The vertical singlet–triplet gap of H₂SiS, by partitioning

H₂SiS is planar (yz), with Si–S in that order along the twofold axis z. It has Si–H = 1.49 Å, Si–S = 1.96 Å and ∠HSiS = 125°. Ĥ is the Coulomb Hamiltonian of 10 electrons (22 more are frozen) in 9 orbitals: 8a₁² 3b₂² 9a₁² 3b₁² 4b₂² of Hartree–Fock (RHF) in cc-pVDZ, and the 4 virtual combinations closest to the STO-3G space. Its rounded integrals define a finite-basis problem, not the continuum one. Energies are in mEh, with totals counted from E(RHF) = −687.626 Eh. The Fock levels are 8a₁ −692 (46% on Si), 3b₂ −531 (58% on H), 9a₁ −464 (65% on S), 3b₁ −373 (75% on S), 4b₂ −357 (90% on S), 4b₁ 130 (75% on Si), 10a₁ 290 (43% on Si), 5b₂ 467 (61% on Si) and 11a₁ 516 (61% on Si). Percentages are uncertified weights of orbitals on sets of like atoms and, below, of vectors in excitations i → a of the RHF determinant (only the largest are listed). The active orbitals are then relaxed to minimize the mean energy of the two states below (CASSCF), and keep their names.

Bound G = E(triplet) − E(singlet) between the lowest states of each spin in these orbitals (labels in C₂v), from growing sets of perturbatively selected configurations. Bounds are rounded outwards. Widths are taken from the printed bounds; other table entries, intermediate steps and diagnostics use unrounded values.

As an exception, the bounds on G come from the printed bounds on the two energies. The Ritz bound U is rounded up.

Each set starts from the heaviest configuration in its spin's lowest state, as found by an untimed diagonalization. The kept configurations give a Ritz bound U, with residual r. Replacing Ĥ's block among the others by anything smaller gives a lower bound, as a small Schur complement. Two choices are a flat floor q, and a scaled diagonal U + κ(D − U), with D each configuration's mean energy. The best q and κ are found from that whole block, and proved by Cholesky factorizations. For small r, the scaled bound is usually about U − e₂/κ, where e₂ = Σr²/(D − U) is the second-order correction.

The singlet (1408 ¹A₁ states) starts from RHF's occupations. Its largest second-order terms are 11.2 (3b₁² → 4b₁²), 7.70 (9a₁ 3b₁ → 4b₁ 10a₁) and 7.07 (3b₁ 4b₂ → 4b₁ 5b₂). With a residual norm of 276.81 and q = 135, the flat bound is 70.08 − √(64.92² + 276.81²) ≈ −214.3.
kept | ms | U | ‖r‖ | q | flat bound | e₂ | κ | scaled bound | state that limits κ
1 | 1300 | 5.2 | 277 | 135 | −214.3 | 73.4 | 0.35 | −140.0 | 69% 3b₁ → 4b₁
6 | 1300 | −14.8 | 244 | 160 | −187.3 | 47.5 | 0.44 | −106.2 | 68% 3b₁ → 4b₁
26 | 1200 | −46.1 | 155 | 292 | −119.5 | 16.1 | 0.53 | −77.7 | 37% 4b₂² → 4b₁²
92 | 1000 | −61.1 | 76.8 | 366 | −81.0 | 2.77 | 0.59 | −66.4 | 33% 3b₂ 4b₂ → 4b₁²
257 | 990 | −63.1 | 46.4 | 525 | −67.4 | 0.939 | 0.61 | −64.8 | 21% 3b₁ 4b₂² → 4b₁ 10a₁²
634 | 1800 | −64.03 | 14.1 | 1066 | −64.23 | 0.0710 | 0.72 | −64.14 | 20% 8a₁ 9a₁ 3b₁² 4b₂² → 4b₁² 10a₁² 5b₂²
With 257 kept, the scaled bound is 0.69 under the uncertified −64.106, and the flat one 3.3. Plain U − e₂ is no bound: with 6 kept it gives −62.3, above that −64.106.

The triplet (1892 ³A₂ states) starts from 4b₂ → 4b₁. Its largest second-order terms are 16.7 (3b₁ 4b₂ → 4b₁²), 7.00 (9a₁ 4b₂ → 4b₁ 10a₁) and 5.36 (4b₂² → 4b₁ 5b₂). With a residual norm of 269.69 and q = 204, the flat bound is 159.14 − √(44.86² + 269.69²) ≈ −114.3.
kept | ms | U | ‖r‖ | q | flat bound | e₂ | κ | scaled bound | state that limits κ
1 | 3000 | 114.3 | 270 | 204 | −114.3 | 82.8 | 0.30 | −45.1 | 71% 3b₂ → 4b₁
7 | 3400 | 90.3 | 229 | 216 | −87.4 | 43.0 | 0.39 | −2.4 | 75% 3b₂ → 4b₁
31 | 3200 | 72.1 | 189 | 402 | −17.8 | 25.7 | 0.56 | 27.0 | 32% 3b₁ → 5b₂
114 | 2400 | 49.6 | 95.4 | 402 | 16.6 | 5.32 | 0.57 | 39.3 | 33% 3b₁ → 5b₂
333 | 2300 | 44.9 | 49.1 | 659 | 40.5 | 1.15 | 0.63 | 42.9 | 20% 9a₁ 3b₁ → 10a₁ 5b₂
855 | 4000 | 43.78 | 14.9 | 951 | 43.51 | 0.0859 | 0.67 | 43.63 | 14% 9a₁² 3b₁² 4b₂ → 4b₁ 10a₁² 5b₂²
With 333 kept, the scaled bound is 0.78 under the uncertified 43.683, and the flat one 3.2. Plain U − e₂ is no bound: with 7 kept it gives 47.3, above that 43.683. Ignoring the signs outside the kept 333, as Gershgorin's discs do, would cut κ from 0.63 to −0.30.

Factorizations show that no other symmetry of either spin in this space falls below its bound. Row by row, with the better lower bound, G lies in [−50.3, 254.3], [12.4, 196.5], [73.1, 149.8], [100.4, 116.0], [106.0, 109.7] and [107.66, 107.92]. The last is [2.9295, 2.9367] eV, with a width of 0.24% of the uncertified |G| = 107.8 mEh. In this space the singlet is lower, as row 2 is the first to show.

Varying Si–S, with new orbitals and about 45% kept:
Si–S | singlet | energy | triplet | energy | G
1.70 Å | ¹A₁, 95% RHF's occupations | [−0.750, −0.680] | ³A₂, 94% 4b₂ → 4b₁ | [149.76, 149.89] | [150.440, 150.640]
1.96 Å | ¹A₁, 92% RHF's occupations | [−64.14, −64.03] | ³A₂, 91% 4b₂ → 4b₁ | [43.63, 43.78] | [107.66, 107.92]
2.30 Å | ¹A₁, 84% RHF's occupations | [−33.01, −32.86] | ³A₂, 87% 4b₂ → 4b₁ | [30.41, 30.53] | [63.27, 63.54]
2.60 Å | ¹A₁, 63% RHF's occupations | [13.42, 13.57] | ³A₁, 80% 3b₁ → 4b₁ | [50.930, 50.980] | [37.360, 37.560]
3.10 Å | ¹A₁, 38% 9a₁ 3b₁ → 10a₁ 4b₁ | [70.128, 70.184] | ³B₂, 86% 4b₂ → 10a₁ | [82.729, 82.783] | [12.545, 12.655]

So G falls at each step from 1.70 Å to 3.10 Å.